Zero-energy scattering off a soft barrier

(a) In three dimensions H = −∇² + V (ħ²/2m = 1), with V = 20 for r < 1 and V = 0 beyond. The regular zero-energy solution with ℓ = 0 has the radial part 1 − a/r outside. Enclose a.
(b) The regular zero-energy solution with ℓ = 1 has the radial part r(1 − a/r³) outside. The rest is as in (a).
(c) The regular zero-energy solution with ℓ = 2 has the radial part r²(1 − a/r⁵) outside. The rest is as in (a).

Bounds are rounded outwards (lower ones down, upper ones up). Gaps and percentages come from the rounded numbers as printed.

(a) Write that part as f. Then f + Kf = 1, where K takes each rⁿ in Vf to (n + 3 − rⁿ⁺²)/((n + 2)(n + 3)). K is positive for the product (f, g) = ∫Vfg r²dr, and a = (1, (1 + K)⁻¹1). The Born terms are mₖ = (1, Kᵏ1).

m₀ = (1, 1) = 20/3. As K ≥ 0, a ≤ 20/3 < 6.6667.

K1 = 10 − 10r²/3, so m₁ = (1, K1) = 200/3 − 40/3 = 160/3. Schwinger's a ≥ 2(1, g) − (g, (1 + K)g) with constant g gives a ≥ m₀²/(m₀ + m₁) = (20/3)²/60 = 20/27 > 0.7407.

m₂ = (K1, K1) = 2000/3 − 800/3 + 2000/63 = 27200/63. The same step on m₀ − a = (1, K(1 + K)⁻¹1) gives a ≤ m₀ − m₁²/(m₁ + m₂) = 20/3 − (160/3)²/(30560/63) = 460/573 < 0.8028.

K²1 = 250/3 − 100r²/3 + 10r⁴/3, so m₃ = (K1, K²1) = 50000/9 − 22000/9 + 26000/63 − 2000/81 = 1984000/567. With g spanned by 1 and K1, the matrix of 1 + K is M = [[60, 30560/63], [30560/63, 318400/81]], and b = (m₀, m₁) gives a ≥ b·M⁻¹b = 20/27 + (−320/567)²/(109120/11907) = 2380/3069 > 0.7754.

So 0.7754 ≤ a ≤ 0.8028, a gap of 3.5% of a itself. Numerically (uncertified) a ≈ 0.77645. On the same scale the lower bounds 0.7407 and 0.7754 miss it by 4.6% and 0.14%, and the upper bounds 6.6667 and 0.8028 by 759% and 3.4%. The partial sums of the Born series Σ(−1)ᵏmₖ are 6.67, −46.7, 385 and −3114, and it diverges, since its terms have begun to grow.

(b) Write that part as rf. Then f + Kf = 1, where K takes each rⁿ in Vf to ((n + 5)/3 − rⁿ⁺²)/((n + 2)(n + 5)). K is positive for the product (f, g) = (1/3)∫Vfg r⁴dr, and a = (1, (1 + K)⁻¹1).

m₀ = (1, 1) = 4/3. As K ≥ 0, a ≤ 4/3 < 1.33334.

K1 = 10/3 − 2r², so m₁ = (1, K1) = 40/9 − 40/21 = 160/63. Schwinger's a ≥ 2(1, g) − (g, (1 + K)g) with constant g gives a ≥ m₀²/(m₀ + m₁) = (4/3)²/(244/63) = 28/61 > 0.45901.

m₂ = (K1, K1) = 400/27 − 800/63 + 80/27 = 320/63. The same step on m₀ − a = (1, K(1 + K)⁻¹1) gives a ≤ m₀ − m₁²/(m₁ + m₂) = 4/3 − (160/63)²/(160/21) = 92/189 < 0.48678.

K²1 = 70/9 − 20r²/3 + 10r⁴/7, so m₃ = (K1, K²1) = 2800/81 − 6800/189 + 7600/567 − 400/231 = 64000/6237. With g spanned by 1 and K1, the matrix of 1 + K is M = [[244/63, 160/21], [160/21, 95680/6237]], and b = (m₀, m₁) gives a ≥ b·M⁻¹b = 28/61 + (−320/3843)²/(134080/380457) = 1404/2933 > 0.47869.

m₄ = (K²1, K²1) = 19600/243 − 8000/81 + 4000/81 − 8000/693 + 2000/1911 = 35379200/1702701. Now the matrix of K + K² is M = [[160/21, 95680/6237], [95680/6237, 52851200/1702701]], and b = (m₁, m₂) gives a ≤ m₀ − b·M⁻¹b = 4/3 − [160/189 + (−640/18711)²/(25554560/168567399)] < 0.47906.

So 0.47869 ≤ a ≤ 0.47906, a gap of 0.077% of a itself. Numerically (uncertified) a ≈ 0.479005. On the same scale the lower bounds 0.45901 and 0.47869 miss it by 4.2% and 0.066%, and the upper bounds 1.33334, 0.48678 and 0.47906 by 178%, 1.6% and 0.011%. The partial sums of the Born series Σ(−1)ᵏmₖ are 1.33, −1.21, 3.87, −6.39 and 14.4, and it diverges, since its terms have begun to grow.

(c) Write that part as r²f. Then f + Kf = 1, where K takes each rⁿ in Vf to ((n + 7)/5 − rⁿ⁺²)/((n + 2)(n + 7)). K is positive for the product (f, g) = (1/5)∫Vfg r⁶dr, and a = (1, (1 + K)⁻¹1).

m₀ = (1, 1) = 4/7. As K ≥ 0, a ≤ 4/7 < 0.57143.

K1 = 2 − 10r²/7, so m₁ = (1, K1) = 8/7 − 40/63 = 32/63. Schwinger's a ≥ 2(1, g) − (g, (1 + K)g) with constant g gives a ≥ m₀²/(m₀ + m₁) = (4/7)²/(68/63) = 36/119 > 0.30252.

m₂ = (K1, K1) = 16/7 − 160/63 + 400/539 = 2368/4851. The same step on m₀ − a = (1, K(1 + K)⁻¹1) gives a ≤ m₀ − m₁²/(m₁ + m₂) = 4/7 − (32/63)²/(4832/4851) = 2972/9513 < 0.31242.

K²1 = 18/7 − 20r²/7 + 50r⁴/63, so m₃ = (K1, K²1) = 144/49 − 1840/441 + 10000/4851 − 2000/5733 = 30208/63063. With g spanned by 1 and K1, the matrix of 1 + K is M = [[68/63, 4832/4851], [4832/4851, 60992/63063]], and b = (m₀, m₁) gives a ≥ b·M⁻¹b = 36/119 + (−1600/82467)²/(3956800/82549467) = 6908/22257 > 0.31037.

So 0.31037 ≤ a ≤ 0.31242, a gap of 0.66% of a itself. Numerically (uncertified) a ≈ 0.310448. On the same scale the lower bounds 0.30252 and 0.31037 miss it by 2.6% and 0.025%, and the upper bounds 0.57143 and 0.31242 by 84% and 0.64%. The partial sums of the Born series Σ(−1)ᵏmₖ are 0.571, 0.0635, 0.552 and 0.0726.